The saturation field of a spin-½ Heisenberg strip with two sites, one triangle and five squares per cell

Each cell n ∈ ℤ has spins aₙ and bₙ of length ½ (ħ = 1), and

H = H₀ − h Sᶻ_total, with H₀ = Σₙ [−0.75 aₙ·aₙ₊₁ + aₙ·bₙ₊₁ + bₙ·aₙ₊₂ + aₙ·aₙ₊₂ + bₙ·bₙ₊₁].

Bracket h_sat, the least h at which the polarized state is a ground state.

Bounds are rounded outwards (lower ones down, upper ones up), but values after ≈ are rounded to the nearest.

The polarized state has ⟨H₀⟩ = −0.75 × 1/4 + 4 × 1/4 = 0.8125 per cell. A magnon (one spin lowered by a step) of momentum k costs an eigenvalue of h + T, where the Hermitian matrix T has

T_aa = −1.25 − 0.75 cos k + cos 2k, T_bb = −2 + cos k, T_ab = 0.5 (e^(ik) + e^(−2ik)).

With u = cos k, det(h + T) = h² + 2u²h + 0.25uh − 4.25h − 4.75u² + 0.75u + 4. This is h(h − 2) at k = 0 and (h − 3)(h + 0.5) at k = π. Over all k, the largest root in h occurs at k ≈ 0.680π. Below it a magnon lowers the energy, so h_sat ≥ h₁ ≈ 3.085616.

For each spin let ν = ½ − Sᶻ and β = S⁺. Then, summing the quadratic form over sites, H = const + β†(h + T)β + V, with

V = Σₙ [−0.75 ν(aₙ)ν(aₙ₊₁) + ν(aₙ)ν(bₙ₊₁) + ν(bₙ)ν(aₙ₊₂) + ν(aₙ)ν(aₙ₊₂) + ν(bₙ)ν(bₙ₊₁)].

Magnons attract through ν(aₙ)ν(aₙ₊₁), so h₁ might not suffice.

From above, H is the sum of the translates of

K = −(3/8) (a₁·a₂ + a₂·a₃) + a₁·b₂ + b₁·a₃ + a₁·a₃ + b₁·b₂ − h[(1/3) (aᶻ₁ + aᶻ₂ + aᶻ₃) + (1/2) (bᶻ₁ + bᶻ₂)],

whose polarized state lies below all its states with 1, 2, 3 and 4 magnons beyond h ≈ 4.7801, 3.400, 2.441 and 1.227 respectively (no larger number needs more than the highest of these), so h_sat ≤ 4.781. Adding to K the best terms that cancel between translates gives 3.08562.

So 3.08561 ≤ h_sat ≤ 3.08562, which is within 0.00001 of h₁. The upper bound comes from K with the best terms added, by a separate certificate that is not printed.

With coupling g on aₙ·bₙ₊₁ + bₙ·aₙ₊₂ + aₙ·aₙ₊₂ + bₙ·bₙ₊₁, the cluster b₁…b₄ confirms each h₁ as h_sat to 0.00001:

g | h₁ | reached at
0.25 | 0.75 | k = π
0.5 | 1.5 | k = π
1.5 | 4.7977 | k ≈ 0.639π
2 | 6.5424 | k ≈ 0.626π
3 | 10.0608 | k ≈ 0.617π